Effective mass along ∇x from the ground state's density, in a hexagonal lattice with space group P31c

In the infinite continuum, H = −∇² + (∇²√ρ)/√ρ has ground state √ρ, where

ρ = 1 − 0.25 C₁ − 0.1 C₂
C₁ = [sin x − sin y − sin(x − y)] sin z
C₂ = sin(2x − y + 2z) − sin(x − 2y − 2z) − sin(x + y − 2z)

The coordinates are the phases of the reciprocal basis vectors, in which ∇² = ∂x² + ∂x∂y + ∂y² + 0.5∂z². For small k along ∇x the lowest band is φ|k|². Bound φ = m/m*, which is also a mean-field condensate's superfluid fraction at this density.

Bounds and percentage ranges are rounded outwards (lower limits down, upper ones up). Percentages come from the printed numbers.

For periodic u, the state √ρ exp(iκ(x + u)) has energy κ²J, where J = ⟨ρ|∇(x + u)|²⟩ is a mean over the cell. The best u is exact to order κ², so φ = min J. Subdividing the cell proves 0.17 ≤ ρ ≤ 1.83, so φ ≥ 0.17. By Cauchy–Schwarz, any conserved current also gives a lower bound. A uniform one gives φ ≥ 1/⟨1/ρ⟩ ≥ 0.92. At fixed x, ρ averages to 1, so no u(x) improves on φ ≤ 1.

Any u has a residual r = ∇·ρ∇(x + u), and correcting it would lower J by exactly ⟨r (−∇·ρ∇)⁻¹ r⟩. Replacing ρ there by its extremes puts the minimum between J − R/0.17 and J − R/1.83, where R = ⟨r (−∇²)⁻¹ r⟩. These 36 waves are needed, with −∇²f = tf:

wave | t | mean square
f₁ = cos x sin z | 1.5 | 1/4
f₂ = sin(y − z) − sin(x − y + z) | 1.5 | 1
f₃ = sin(y + z) − sin(x − y − z) | 1.5 | 1
f₄ = cos(2x − y + 2z) − cos(x + y − 2z) | 5 | 1
f₅ = sin x | 1 | 1/2
f₆ = sin y + sin(x − y) | 1 | 1
f₇ = cos x cos z | 1.5 | 1/4
f₈ = cos(y − z) + cos(x − y + z) | 1.5 | 1
f₉ = sin(2x − y) + sin(x + y) | 3 | 1
f₁₀ = sin x cos 2z | 3 | 1/4
f₁₁ = sin(y − 2z) + sin(x − y + 2z) | 3 | 1
f₁₂ = sin(y + 2z) + sin(x − y − 2z) | 3 | 1
f₁₃ = sin 2x | 4 | 1/2
f₁₄ = sin 2y + sin(2x − 2y) | 4 | 1
f₁₅ = cos 2x cos z | 4.5 | 1/4
f₁₆ = cos(2y − z) + cos(2x − 2y + z) | 4.5 | 1
f₁₇ = cos(2y + z) + cos(2x − 2y − z) | 4.5 | 1
f₁₈ = sin(2x − y + 2z) + sin(x + y − 2z) | 5 | 1
f₁₉ = sin(2x − y − 2z) + sin(x + y + 2z) | 5 | 1
f₂₀ = cos x cos 3z | 5.5 | 1/4
f₂₁ = cos(y − 3z) + cos(x − y + 3z) | 5.5 | 1
f₂₂ = cos(y + 3z) + cos(x − y − 3z) | 5.5 | 1
f₂₃ = sin 2x cos 2z | 6 | 1/4
f₂₄ = sin(2y − 2z) + sin(2x − 2y + 2z) | 6 | 1
f₂₅ = cos(3x − y + z) + cos(2x + y − z) | 7.5 | 1
f₂₆ = cos(3x − 2y + z) + cos(x + 2y − z) | 7.5 | 1
f₂₇ = cos(2x − 3y − z) + cos(x − 3y − z) | 7.5 | 1
f₂₈ = cos 2x cos 3z | 8.5 | 1/4
f₂₉ = cos(2y − 3z) + cos(2x − 2y + 3z) | 8.5 | 1
f₃₀ = cos(2y + 3z) + cos(2x − 2y − 3z) | 8.5 | 1
f₃₁ = sin 3x | 9 | 1/2
f₃₂ = sin 3y + sin(3x − 3y) | 9 | 1
f₃₃ = sin(2x − y − 4z) + sin(x + y + 4z) | 11 | 1
f₃₄ = cos(3x − y + 3z) + cos(2x + y − 3z) | 11.5 | 1
f₃₅ = cos(3x − 2y + 3z) + cos(x + 2y − 3z) | 11.5 | 1
f₃₆ = sin(4x − 2y + 4z) + sin(2x + 2y − 4z) | 20 | 1

∇x·∇C₁ = f₁ + 0.25 f₂ − 0.25 f₃ and ∇x·∇C₂ = 1.5 f₄. So u = 0 has r = −0.25 f₁ − 0.0625 f₂ + 0.0625 f₃ − 0.15 f₄ and R = 0.25²×(1/4)/1.5 + 0.0625²×1/1.5 + 0.0625²×1/1.5 + 0.15²×1/5 ≈ 0.020125, giving 0.881 ≤ φ ≤ 0.990, which gains nothing from below. Next vary u in f₁, f₂ and f₄.

−∇·(C₁∇f₁) = (1/8) f₆ − (3/8) f₉ − (3/16) f₁₁ − (3/16) f₁₂ + (1/2) f₁₃ + (5/16) f₁₈ + (5/16) f₁₉ − (3/4) f₂₃
−∇·(C₂∇f₁) = −(1/4) f₈ + (1/8) f₁₇ − (1/4) f₂₁ + (1/2) f₂₅ − (5/8) f₃₀ − f₃₄
−∇·(C₁∇f₂) = (1/4) f₅ − (1/8) f₆ − (3/8) f₉ − (3/4) f₁₀ + (3/8) f₁₁ + (1/2) f₁₄ + (5/8) f₁₈ − (3/4) f₂₄
−∇·(C₂∇f₂) = f₇ − (1/2) f₁₅ + (1/2) f₂₂ − f₂₇ + (5/4) f₂₉ + 2 f₃₅
−∇·(C₁∇f₄) = (5/4) f₇ − (5/8) f₈ − 2 f₁₅ + f₁₆ − (9/4) f₂₀ + (9/8) f₂₁ + (11/8) f₂₅ − (11/8) f₂₆ + 3 f₂₈ − (3/2) f₂₉ − (15/8) f₃₄ + (15/8) f₃₅
−∇·(C₂∇f₄) = −(9/2) f₃₁ − (9/4) f₃₂ + (11/4) f₃₃ + 5 f₃₆

With coefficients c₁, c₂ and c₄, J = 1 + 0.125 c₁ + 0.125 c₂ + 0.3 c₄ + 0.375 c₁² + 1.5 c₂² + 5 c₄². Near its minimum, u = −0.17 f₁ − 0.04 f₂ − 0.03 f₄ has J ≈ 0.9825 and
r = 0.005 f₁ − 0.0025 f₂ + 0.0625 f₃ − 0.0025 f₅ − 0.0040625 f₆ − 0.013375 f₇ + 0.0089375 f₈ + 0.0196875 f₉ + 0.0075 f₁₀ + 0.00421875 f₁₁ + 0.00796875 f₁₂ − 0.02125 f₁₃ − 0.005 f₁₄ + 0.017 f₁₅ − 0.0075 f₁₆ − 0.002125 f₁₇ − 0.01953125 f₁₈ − 0.01328125 f₁₉ + 0.016875 f₂₀ − 0.0041875 f₂₁ − 0.002 f₂₂ + 0.031875 f₂₃ + 0.0075 f₂₄ − 0.0188125 f₂₅ + 0.0103125 f₂₆ + 0.004 f₂₇ − 0.0225 f₂₈ + 0.00625 f₂₉ + 0.010625 f₃₀ + 0.0135 f₃₁ + 0.00675 f₃₂ − 0.00825 f₃₃ + 0.0310625 f₃₄ − 0.0220625 f₃₅ − 0.015 f₃₆.
Then R ≈ 0.00340 (its largest parts being 77% from f₃, 3.8% from f₉ and 2.5% from f₃₄), so 0.962 ≤ φ ≤ 0.981. The best u has the symmetry of ∇x·∇ρ, and all such waves up to a cutoff give:

symmetrized waves in u | J ≤ | φ ≥ | φ ≤ | width/(1 − φ) | time
42 with t ≤ 5 | 0.9793 | 0.9768 | 0.9791 | 11% | 10 ms
107 with t ≤ 9 | 0.9790 | 0.9778 | 0.9789 | 5.2% | 10 ms
242 with t ≤ 16.5 | 0.97878 | 0.97861 | 0.97877 | 0.75% | 16 ms

So 1.02169 ≤ m*/m ≤ 1.02186. The table's percentages take 1 − φ as 0.02123. Second order in ρ − 1 gives 1 − 0.020125, which is provably too high, by 5.2% to 6.0% of 1 − φ. Along ∇z, φ lies in [0.9771, 0.9772], so that direction is heavier.

Changing the modulation gives:

ρ | second order | certified φ
1 − 0.125 C₁ − 0.05 C₂ | 0.9950 | [0.9949, 0.9950]
1 − 0.1 C₂ | 0.9955 | [0.9954, 0.9955]
1 − 0.25 C₁ | 0.9844 | [0.9837, 0.9838]